Two-electron density-matrix bounds for SiO⁻ at 3.2 Å, (11e, 8o)

The bond is stretched from 1.59 to 3.2 Å. H is the Coulomb Hamiltonian of 11 electrons in the 8 natural orbitals of a ²B₂ CASSCF/cc-pVDZ solution, with 6 inner orbitals (4 a₁, 1 b₁, 1 b₂) kept full. This finite model is defined by its integrals in double precision, and its lower bounds say nothing about the continuum.

Orbitals (C2v labels; main atomic weights):
1 (a₁): O 2sσ
2 (b₂): O 2pπ
3 (a₁): Si 3sσ
4 (a₁): σ; O 2p 65%, Si 3p 34%
5 (b₁): π; O 2p 53%, Si 3p 46%
6 (b₂): Si 3pπ
7 (b₁): π*; Si 3p 52%, O 2p 47%
8 (a₁): σ*; Si 3p 62%, O 2p 34%

The determinant Φ with occupations |22222100⟩ and unpaired spins up lies at −363.3696 hartree. E is H's lowest doublet eigenvalue, in millihartree (mEh) from there, and −E will be called the correlation energy. How closely does each positivity condition bound E, and what does it forbid?

Energy bounds are rounded outwards (lower ones down, upper ones up). The gaps and percentages that follow come from the printed numbers, and are rounded down where marked ≥.

⟨H⟩ is linear in the one- and two-electron density matrices (the moments), so its minimum under conditions that every state obeys is a lower bound, here certified in interval arithmetic. The minimizing moments are called the optimum. With annihilators a, occupations n = a†a and their total N, ⟨B†B⟩ ≥ 0 for any linear combination B of monomials aa (D), a†a† (Q) or a†a (G). For aaa (T1) or a†aa (T2), the three-electron terms cancel in ⟨B†B + BB†⟩ ≥ 0. With S_z = S = 1/2, the sum rules are ⟨X(N↑ − 6)⟩ = ⟨X(N↓ − 5)⟩ = ⟨XS₊⟩ = 0 for X = 1 or a†a. They fix 15 ↑↑, 30 ↑↓ and 10 ↓↓ electron pairs, and 1, 6 and 3 hole pairs. The 876 distinct moments fill blocks of these sizes.
operators | A₁ | A₂ | B₁ | B₂
D, Q, ΔS_z = 0 | 24 | 8 | 16 | 16
D, Q, ΔS_z = ±1 | 8 | 4 | 8 | 8
G, ΔS_z = 0 | 48 | 16 | 32 | 32
G, ΔS_z = ±1 | 24 | 8 | 16 | 16
T1, ΔS_z = ±1/2 | 64 | 48 | 56 | 56
T1, ΔS_z = ±3/2 | 12 | 16 | 14 | 14
T2, ΔS_z = ±1/2 | 224 | 144 | 184 | 184
T2, ΔS_z = ±3/2 | 64 | 48 | 56 | 56

H couples Φ by V = 210 mEh to a function with occupations |22220120⟩ that lies Δ = 62 above it, so those two alone reach about Δ/2 − √(V² + Δ²/4) = −181. Full CI (252 ²B₂ functions) gives a state Ψ with the leading weights |22222100⟩ 0.320, |22220120⟩ 0.207, |22221110⟩ 0.157, |22211111⟩ 0.098, |22202102⟩ 0.061, |22200122⟩ 0.050 and occupations 2.000, 1.999, 1.998, 1.541, 1.138, 1.001, 0.863, 0.461. With such a weight, Φ may lie well above the Hartree–Fock determinant, which would make relative gaps look smaller. Another doublet lies only about 5.1 mEh higher, so an optimum may resemble a mixture of states more than Ψ. Ψ proves E ≤ −299.51 and is numerically exact, so a lower bound's gap to that is its own slack. Among cheaper upper bounds, CISD (57 functions) gives −250, CISDT (152 functions) gives −279 and CISDTQ (234 functions) gives −299.41, with excitations counted by orbital occupations.

In the ladder, Pauli caps each spin orbital at one electron. An eigenvalue is the least value of a condition's mean square over B with coefficients of norm 1, and the last column has those below −10⁻⁵ of the next two conditions, at each optimum.
conditions | E ≥ | gap | gap over −E | seconds | eigenvalues
D | −12467 | 12167.49 | 4062% | 0.3 | Q −4.5, G −25
D+Pauli | −9112 | 8812.49 | 2942% | 0.3 | Q −1.0, G −8.4
DQ | −1321 | 1021.49 | 341% | 0.4 | G −1.5, T1 −0.50
DG | −440.7 | 141.19 | 47% | 0.5 | Q −0.31, T1 −0.17
DQG | −317.51 | 18.00 | 6.0% | 0.6 | T1 −0.041, T2 −0.067
DQG+T1 | −314.58 | 15.07 | 5.0% | 1 | T2 −0.036
DQG+T2 | −308.31 | 8.80 | 2.9% | 6.1 | T1 −0.0086
DQG+T1+T2 | −308.02 | 8.51 | 2.8% | 6.7 | –

D alone lets orbital 1 [O 2sσ] hold 5.45 electrons, and Pauli closes 28% of the D gap.

The D+Pauli optimum violates Q, for example on orbitals 1 [O 2sσ] and 7 [π*]. For B = a†₁↑a†₇↑, B†B = (1−n₁↑)(1−n₇↑) = 1 − n₁↑ − n₇↑ + n₁↑n₇↑ has the rounded mean 0.000 in Ψ, but −0.943 in that optimum. In all, Q closes 88% of the D+Pauli gap. Imposing this inequality alone gains next to nothing. All of Q on these 2 orbitals gives E ≥ −8932, or 2.3% of the gain from Q.

The DQ optimum violates G, for example on orbitals 5 [π], 6 [Si 3pπ] and 7 [π*]. Take B₁ = a†₆↑a₇↓ and B₂ = a†₆↑a₅↓.
rounded mean of | Ψ | DQ
B₁†B₁ = (1−n₆↑)n₇↓ = n₇↓ − n₆↑n₇↓ | 0.020 | 0.033
B₂†B₂ = n₅↓(1−n₆↑) = n₅↓ − n₅↓n₆↑ | 0.027 | 0.030
B₁†B₂ = (1 − n₆↑)a†₇↓a₅↓ | 0.004 | −0.466
In the last column the cross term's size exceeds the Cauchy–Schwarz limit √(0.033×0.030) = 0.031. For B = B₁ + B₂, ⟨B†B⟩ = 0.033 + 0.030 − 2×0.466 = −0.869, against 0.055 in Ψ. In all, G closes 98% of the DQ gap. Imposing this 2×2 block alone gains next to nothing. All of G on these 3 orbitals gives E ≥ −1315, or 0.6% of the gain from G.

The DG optimum violates Q, for example on orbital 2 [O 2pπ]. For B = a†₂↑a†₂↓, B†B = (1−n₂↑)(1−n₂↓) = 1 − n₂↑ − n₂↓ + n₂↑n₂↓ has the rounded mean 0.000 in Ψ, but −0.113 in that optimum. In all, Q closes 87% of the DG gap. Imposing this inequality alone gives E ≥ −430.8, or 8.0% of the gain from Q.

The DQG optimum violates T1, for example on orbitals 2 [O 2pπ] and 6 [Si 3pπ]. For B = a₆↓a₆↑a₂↓ (braces are anticommutators), {B†, B} = n₂↓n₆↑n₆↓ + (1−n₂↓)(1−n₆↑)(1−n₆↓) = 1 − n₂↓ − n₆↑ − n₆↓ + n₂↓n₆↑ + n₂↓n₆↓ + n₆↑n₆↓ has the rounded mean 0.000 in Ψ, but −0.013 in that optimum. In all, T1 closes 16% of the DQG gap. Imposing this inequality alone gives E ≥ −317.45, or 2.0% of the gain from T1. All of T1 on these 2 orbitals gives E ≥ −317.42, or 3.1% of that gain.

The DQG optimum violates T2, for example on orbitals 4 [σ], 6 [Si 3pπ] and 8 [σ*]. Take B₁ = a†₆↑a₄↓a₄↑ and B₂ = a†₆↓a₈↓a₄↓.
rounded mean of | Ψ | DQG
{B₁†, B₁} = n₄↑n₄↓(1−n₆↑) + (1−n₄↑)(1−n₄↓)n₆↑ = n₆↑ + n₄↑n₄↓ − n₄↑n₆↑ − n₄↓n₆↑ | 0.228 | 0.229
{B₂†, B₂} = n₄↓(1−n₆↓)n₈↓ + (1−n₄↓)n₆↓(1−n₈↓) | 0.084 | 0.020
{B₁†, B₂} = −[n₄↓ + (1−n₄↓)]a†₄↑a†₆↓a₈↓a₆↑ = −a†₄↑a†₆↓a₈↓a₆↑ | 0.135 | 0.102
In the last column the cross term's size exceeds the Cauchy–Schwarz limit √(0.229×0.020) = 0.068. For B = B₁ − 2B₂, ⟨B†B + BB†⟩ = 0.229 + 4×0.020 − 4×0.102 = −0.099, against 0.024 in Ψ. In all, T2 closes 51% of the DQG gap. Imposing this 2×2 block alone gives E ≥ −317.42, or 1.0% of the gain from T2. All of T2 on these 3 orbitals gives E ≥ −317.13, or 4.1% of that gain.

The DQG+T1 optimum violates T2, for example on orbitals 4 [σ], 5 [π], 6 [Si 3pπ] and 7 [π*]. Take B₁ = a†₇↓a₆↑a₅↑, B₂ = a†₅↓a₆↑a₅↑ and B₃ = a†₄↓a₆↑a₄↑.
rounded mean of | Ψ | DQG+T1
{B₁†, B₁} = n₅↑n₆↑(1−n₇↓) + (1−n₅↑)(1−n₆↑)n₇↓ = n₇↓ + n₅↑n₆↑ − n₅↑n₇↓ − n₆↑n₇↓ | 0.452 | 0.459
{B₂†, B₂} = n₅↑(1−n₅↓)n₆↑ + (1−n₅↑)n₅↓(1−n₆↑) | 0.084 | 0.089
{B₃†, B₃} = n₄↑(1−n₄↓)n₆↑ + (1−n₄↑)n₄↓(1−n₆↑) | 0.056 | 0.055
{B₁†, B₂} = −[n₅↑n₆↑ − (1−n₅↑)(1−n₆↑)]a†₅↓a₇↓ = (1 − n₅↑ − n₆↑)a†₅↓a₇↓ | −0.121 | −0.159
{B₁†, B₃} = [n₆↑ + (1−n₆↑)]a†₄↓a†₅↑a₇↓a₄↑ = a†₄↓a†₅↑a₇↓a₄↑ | −0.001 | −0.009
{B₂†, B₃} = [n₆↑ + (1−n₆↑)]a†₄↓a†₅↑a₅↓a₄↑ = a†₄↓a†₅↑a₅↓a₄↑ | −0.039 | −0.047
For B = B₁ + 3B₂ + 2B₃, the last column gives ⟨B†B + BB†⟩ = 0.459 + 9×0.089 + 4×0.055 − 6×0.159 − 4×0.009 − 12×0.047 = −0.074, against 0.234 in Ψ. In all, T2 closes 44% of the DQG+T1 gap. Imposing this 3×3 block alone gives E ≥ −314.56, or 0.3% of the gain from T2. All of T2 on these 4 orbitals gives E ≥ −314.54, or 0.6% of that gain.

The optima's moments, here and above, are uncertified. In this selection, n with no arrow counts both spins, and S is an orbital's spin.
rounded mean of | Ψ | DQG+T1+T2 | DQG+T1 | DQG | DQ
n₁ | 2.000 | 2.000 | 1.999 | 2.000 | 1.998
n₂ | 1.999 | 1.956 | 1.920 | 1.921 | 1.494
n₃ | 1.998 | 1.992 | 1.987 | 1.986 | 1.948
n₄ | 1.541 | 1.488 | 1.537 | 1.540 | 1.273
n₅ | 1.138 | 1.244 | 1.277 | 1.268 | 1.011
n₆ | 1.001 | 0.979 | 0.975 | 0.979 | 1.001
n₇ | 0.863 | 0.826 | 0.826 | 0.833 | 0.996
n₈ | 0.461 | 0.516 | 0.478 | 0.473 | 1.279
a†₇↑a†₇↓a₅↓a₅↑ | −0.348 | −0.305 | −0.298 | −0.305 | −0.005
a†₈↑a†₈↓a₄↓a₄↑ | −0.315 | −0.299 | −0.319 | −0.331 | −0.032
a†₈↑a†₈↓a₃↓a₃↑ | −0.024 | −0.025 | −0.047 | −0.052 | 0.000
S₅·S₆ | −0.091 | −0.061 | −0.061 | −0.075 | −0.360
S₆·S₇ | −0.088 | −0.072 | −0.083 | −0.107 | −0.310

So −308.02 ≤ E ≤ −299.51. CISD provably holds at least 250/317.51 ≥ 78.7% of the correlation energy by DQG, and 250/308.02 ≥ 81.1% by DQG+T1+T2.